Lehmann's bounds on two ¹A′ levels of BeLiH⁶⁺ (isosceles triangle with apex angle 120°, R = 1 bohr)

Two electrons move in the continuum around fixed nuclei: Li and H are each a distance R from Be, at an angle of 120°, where R = 1. In atomic units Ĥ = h₁ + h₂ + 1/r₁₂, with h = −∇²/2 − 3/r_Li − 4/r_Be − 1/r_H. Energies omit the nuclear repulsion, 4/1 + 12/1 + 3/1.732 ≈ 17.732. The point group is Cs, with Li at (0.70, 0, 0), Be at (−0.29, −0.16, 0) and H at (−0.92, 0.62, 0). In the sector ¹A′ (totally symmetric), the levels are E₀ ≤ E₁ ≤ …, with each multiplet counted once. Enclose the lowest few together.

Energy bounds are rounded outwards (lower ones and ρ down, upper ones up), and certified gaps are rounded up. The height above E₀ and its percentage come from the printed bounds.

The states of h below −1.59 are counted by the eigenvalues above 1 of its Birman–Schwinger kernel. Expanding that in 1950 Sturmians, with a bound on the rest, shows that eigenvalue number 30 is at most 0.973, so there are only 29: 19×a′ + 10×a″. Gaussian orbitals |i⟩ approximate those, and 6×a′ + 2×a″ more allow for correlation. Bounds on their residuals prove h ≥ Σ eᵢ|i⟩⟨i| − 1.59(1 − P), where P projects on all 37. These are the main ones used below, with their radius about the centre of charge, their mean inverse distance from each kind of centre (which shows where they sit) and their e:

orbital | √⟨r²⟩ | ⟨1/r_Li⟩ | ⟨1/r_Be⟩ | ⟨1/r_H⟩ | e
1a′ | 0.526 | 1.15 | 3.84 | 0.97 | −12.123
2a′ | 0.819 | 3.03 | 1.35 | 0.64 | −8.695
3a′ | 1.05 | 0.86 | 1.25 | 1.34 | −5.593
4a′ | 1.3 | 0.77 | 1.19 | 0.95 | −4.728
5a′ | 1.2 | 1.16 | 1.10 | 0.74 | −4.046
6a′ | 1.5 | 0.94 | 0.80 | 0.82 | −3.692

Without repulsion a configuration has its bare energy, the sum of its e. A state with an electron outside P is only known to lie above −12.123 − 1.59 = −13.713, a ceiling on every bound from these orbitals. Bazley's projection restores part of the repulsion: by Cauchy–Schwarz, 1/r₁₂ is at least the operator that is (Q r₁₂ Q)⁻¹ on a set Q of configurations and 0 elsewhere, so that replacement lowers every level.

Alone in Q, a configuration is lifted by 1/⟨r₁₂⟩, which is less than its true ⟨1/r₁₂⟩, while the others stay at their bare energies. The lowest few are:

sector | configuration | bare | ⟨r₁₂⟩ | bare + 1/⟨r₁₂⟩ | ⟨1/r₁₂⟩
¹A′ | (1a′)² | −12.123 − 12.123 = −24.246 | 0.5808 | −22.52 | 2.38
¹A′ | 1a′ 2a′ | −12.123 − 8.695 = −20.818 | 0.9378 | −19.75 | 1.45
¹A′ | 1a′ 3a′ | −12.123 − 5.593 = −17.716 | 1.023 | −16.74 | 1.28
¹A′ | (2a′)² | −8.695 − 8.695 = −17.390 | 0.7625 | −16.08 | 1.87
¹A′ | 1a′ 4a′ | −12.123 − 4.728 = −16.851 | 1.192 | −16.01 | 1.16
¹A′ | 1a′ 5a′ | −12.123 − 4.046 = −16.169 | 1.233 | −15.36 | 1.09
¹A′ | 1a′ 6a′ | −12.123 − 3.692 = −15.815 | 1.552 | −15.17 | 0.817

That projection supplies a ρ ≤ Eₙ. Take the lowest n Ritz functions ψ of K correlated Gaussians, with upper bounds λ and residuals r = (Ĥ − λ)ψ. If their matrix of (Ĥ − x)(Ĥ − ρ) has k negative eigenvalues, then at least k levels lie between x and ρ, so Eₙ₋ₖ > x. That is Lehmann's bound. Even with half its kinetic energy, h is certified to stay above −22. So with T the electrons' kinetic energy and any s > 0, Ĥ + c ≥ (T + s)/2 for c = 44 + s/2. Dividing the product by Ĥ + c gives a weighted bound, in which (ρ + c)μ takes the place of ‖r‖² when x is near λ, for a certified μ ≥ 2⟨r|(T + s)⁻¹|r⟩. For comparison, "one by one" estimates the gap from applying that to single functions from the top down, each taking as its ρ the better of the result for the level above and Bazley's bound on it.

¹A′ has 25·26/2 (a′⊗a′) + 12·13/2 (a″⊗a″) = 403 configurations. With Q made from the lowest orbitals:

orbitals | size of Q | E₀ ≥ | E₁ ≥ | E₂ ≥
1 | 1 | −22.525 | −20.818 | −17.716
2 | 3 | −22.468 | −19.657 | −17.716
3 | 6 | −22.453 | −19.656 | −16.851
4 | 7 | −22.449 | −19.656 | −16.851
6 | 16 | −22.407 | −19.635 | −16.722
9 | 31 | −22.399 | −19.601 | −16.714
13 | 55 | −22.392 | −19.600 | −16.671
29 | 245 | −22.374 | −19.583 | −16.655
33 | 331 | −22.309 | −19.546 | −16.642
37 | 403 | −22.229 | −19.484 | −16.585

Take n = 2, ρ = −16.585, s = 10 and c = 49. In brackets is each Ritz value's gap to its weighted lower bound, with both rounded outwards:

K | λ₀ | λ₁ | seconds
8 | −21.929 (1.536) | −19.185 (3.809) | 0.4
16 | −22.029 (0.353) | −19.318 (1.375) | 0.9
32 | −22.051 (0.077) | −19.371 (0.239) | 1.9
64 | −22.056 (0.013) | −19.380 (0.033) | 4.5
128 | −22.0571 (0.0015) | −19.3814 (0.0046) | 14
256 | −22.05719 (0.00017) | −19.38153 (0.00050) | 49

At K = 256, the certified gaps compare with the estimates from the matrix's diagonal alone:

level | ‖r‖²/(ρ − λ) | unweighted gap | μ(ρ + c)/(ρ − λ) | weighted gap | one by one
E₀ | 1.64/5.47219 ≈ 0.30 | 0.31 | 2.61×10⁻⁵·32.415/5.47219 ≈ 0.00015 | 0.00017 | 0.00029
E₁ | 1.72/2.79653 ≈ 0.62 | 0.62 | 4.20×10⁻⁵·32.415/2.79653 ≈ 0.00049 | 0.00050 | 0.00049

level | leading configurations (uncertified) | best enclosure | height above E₀
E₀ | (1a′)² 96% | [−22.05736, −22.05719] | —
E₁ | 1a′ 2a′ 95% | [−19.38203, −19.38153] | [2.67516, 2.67583] (±0.013%)